Inner projections for two particles in a two-dimensional trap, with Lorentzian repulsion

Two particles in ℝ² have H = ½(p₁² + p₂² + r₁² + r₂²) + V in oscillator units, with V = 30/(1 + r²) at distance r. E is the second level with relative angular momentum 4 (as for bosons) and an unexcited centre of mass.

Bounds are rounded outwards (lower ones down, upper ones up). Gaps come from the printed numbers.

Write the state as f(r) times the free r⁴ exp(−r²/4). On f, H = 6 + K + V, and means ⟨…⟩ have the weight r⁹ exp(−r²/2). Here Krᵏ = k rᵏ − k(k + 8) rᵏ⁻², so Kr² = −20 + 2r² and Kr³ = −33r + 3r³. Its levels are 0, 2, 4, 6, 8, … ⟨Krᵏ⟩ = 0 and ⟨r⟩ = μ = (315/128)√(π/2) ≈ 3.084328 give ⟨r²⟩ = 10, ⟨r³⟩ = 11μ, ⟨r⁴⟩ = 120, ⟨r⁵⟩ = 143μ, ⟨r⁶⟩ = 1680, ⟨r⁷⟩ = 2145μ and ⟨r⁸⟩ = 26880.

Schwarz's inequality gives V ≥ |g⟩⟨g|/⟨g²/V⟩ for any g. Choosing g = (K − ε)f makes this weaker repulsion solvable: it lifts as many of K's levels above ε as the quadratic form G = ⟨fg⟩ + ⟨g²/V⟩ has negative directions. Try f = 1 − (1/10)r², with Kf = 2 − (1/5)r² and 1/V = (1 + r²)/30:
⟨f²⟩ = ⟨1 − (1/5)r² + (1/100)r⁴⟩ = 1 − 2 + 6/5 = 1/5
⟨(1 + r²)f²⟩ = ⟨1 + (4/5)r² − (19/100)r⁴ + (1/100)r⁶⟩ = 1 + 8 − 114/5 + 84/5 = 3.
So G = (1/10)(ε − 2)² − (1/5)(ε − 2), negative from 2.000 to 4.000. Hence E − 6 ≥ 4.000.

At ε = 4.504, two of three levels must be lifted:
f = 1 − 0.23r² + 0.04r³
g = 0.096 − 1.32r + 0.57592r² − 0.06016r³
⟨fg⟩ ≈ −0.05801
⟨g²/V⟩ ≈ 0.04021;
f = 1 − 0.502r² + 0.113r³
g = 5.536 − 3.729r + 1.257008r² − 0.169952r³
⟨fg⟩ ≈ −0.489998
⟨g²/V⟩ ≈ 0.489814.
G ≈ [[−0.01780, −5.35×10⁻⁶], [−5.35×10⁻⁶, −0.000184]] is negative definite, so E − 6 ≥ 4.504. Bazley's projection on 2, 3, 4, 8 and 16 of K's eigenfunctions gives 4.000, 4.5452, 4.55233, 4.5531079 and 4.553112918.

Building f from the first n of 1, r², r³, …, with Rayleigh–Ritz in the same, encloses E − 6. Gaps are relative to V's shift of this level, about 2.55.
n | lower | upper | gap | time
3 | 4.50 | 4.61 | 4.3% | 50 ms
4 | 4.55274 | 4.55335 | 0.024% | 20 ms
6 | 4.55311281 | 4.55311300 | 7.5×10⁻⁶% | 30 ms
8 | 4.5531129351 | 4.5531129420 | 2.7×10⁻⁷% | 30 ms
So 10.5531129351 ≤ E ≤ 10.5531129420.